Freezing one spin at a time: a lower bound for maleimide in the Hubbard model

The molecule is C₄H₃NO₂, with the SMILES O=C1C=CC(=O)N1. Its seven heavy atoms, numbered in that order, have one π orbital each, and the seven bonds are 1–2–3–4–5–6, 2–7 and 5–7. The Hamiltonian is H = −t Σ hᵢⱼ + Σ εᵢnᵢ + U Σ nᵢ↑nᵢ↓, where hᵢⱼ = Σσ (c†ᵢσ cⱼσ + h.c.) hops along a bond. Here t = 1 and U = 3, so energies are in units of t. The site energy εᵢ is −1 on oxygens 1 and 6, −3 on nitrogen 7, and 0 elsewhere.

We bound E₀, the lowest energy of this finite lattice model with eight π electrons, from below using only 7×7 matrices.

Bounds are rounded outwards (lower ones down, upper ones up), unless marked “about”. Gaps and percentages come from the printed numbers.

The Hückel levels are −3.681, −1.732, −1.642, −1, 0, 1.323 and 1.732, so eight free electrons close a shell below a gap of 1.000. Minimizing the one-body part and the interaction separately gives about −13.11. From above, the best determinant found, which breaks spin symmetry with |n↑ − n↓| up to 0.69, gives −8.906 and a Lanczos vector of spin 0 over 1225 determinants gives E₀ ≤ −9.583, a correlation energy of 0.677.

Every multiplet has a state with four electrons of each spin. Write H = H↑ + H↓, where H↑ has the up spins' one-body terms and half of the interaction. The down electrons don't move in H↑ (a Falicov–Kimball model), so its minimum is found by freezing them on four atoms, raising those by 1.5, and filling the lowest four levels. H↓ has the same minimum. There are 35 patterns, in 19 symmetry classes, and all were bounded in interval arithmetic in <0.01 s. These are the lowest eight and the highest two. A bond is cut if just one of its ends holds a frozen electron.

frozen on | equivalent patterns | bonds cut | moving electrons there | energy ≥
{2, 3, 4, 5} | 1 | 4 | 1.24 | −5.9893
{1, 2, 3, 5} | 2 | 5 | 1.37 | −5.6954
{1, 2, 4, 5} | 2 | 5 | 1.44 | −5.6062
{2, 3, 5, 7} | 2 | 4 | 1.45 | −5.4855
{1, 3, 4, 5} | 2 | 4 | 1.53 | −5.4272
{1, 2, 3, 4} | 2 | 2 | 1.57 | −5.3163
{1, 2, 4, 6} | 2 | 5 | 1.68 | −5.0835
{2, 3, 4, 7} | 2 | 3 | 1.77 | −5.0587
{1, 3, 6, 7} | 2 | 6 | 2.14 | −4.2999
{1, 2, 6, 7} | 2 | 3 | 2.34 | −4.2230

With {2, 3, 4, 5} frozen, the filled levels are −3.464, −1.381, −1.293 and 0.150, and the next is 1.192. Before rounding, the filled levels add up to the table's first energy, so E₀ ≥ 2×(−5.9893) = −11.9786. That closes 32% of the distance from −13.11 to the upper bound and leaves 354% of the correlation energy.

Nothing yet makes the frozen and the moving electrons share one density, as the two spins do at Sᶻ = 0 in any multiplet. Adding Σ wᵢ(nᵢ↑ − nᵢ↓) to H↑ and subtracting it from H↓ leaves H unchanged, and keeps the halves mirror images. A moving electron now pays wᵢ and a frozen one −wᵢ. The table gives mean densities per spin and atom for the pattern above, each rounded on its own, and tuned values of w, with w₁ = 0.

equivalent atoms | frozen | moving | trial state | w
1, 6 | 0 | 0.90 | 0.59 | 0
2, 5 | 1 | 0.20 | 0.46 | −0.51
3, 4 | 1 | 0.42 | 0.50 | −0.36
7 | 0 | 0.95 | 0.89 | 0.15

lowest patterns now | bonds cut | filled levels' sum ≥ | Σw over the pattern | energy ≥
{1, 3, 5, 7} | 6 | −5.6513 | −0.72 | −4.9313
{1, 3, 6, 7} | 6 | −5.1376 | −0.21 | −4.9276
{1, 2, 4, 6} | 5 | −5.7945 | −0.87 | −4.9245
{1, 3, 4, 6} | 4 | −5.6332 | −0.72 | −4.9132
{1, 2, 3, 6} | 3 | −5.7243 | −0.87 | −4.8543
{1, 2, 3, 5} | 5 | −6.2071 | −1.38 | −4.8271

So E₀ ≥ 2×(−4.9313) = −9.8626, and the gap shrinks by 88%, to 41% of the correlation energy. For other electron numbers N the same steps give:

U | N | a lowest pattern at w = 0 | bonds cut | E₀ ≥ | with tuned w | E₀ ≤ (determinant)
3 | 6 | {2, 3, 4} | 3 | −12.934 | −10.805 | −9.951
3 | 10 | {2, 3, 4, 5, 7} | 2 | −6.781 | −5.504 | −4.839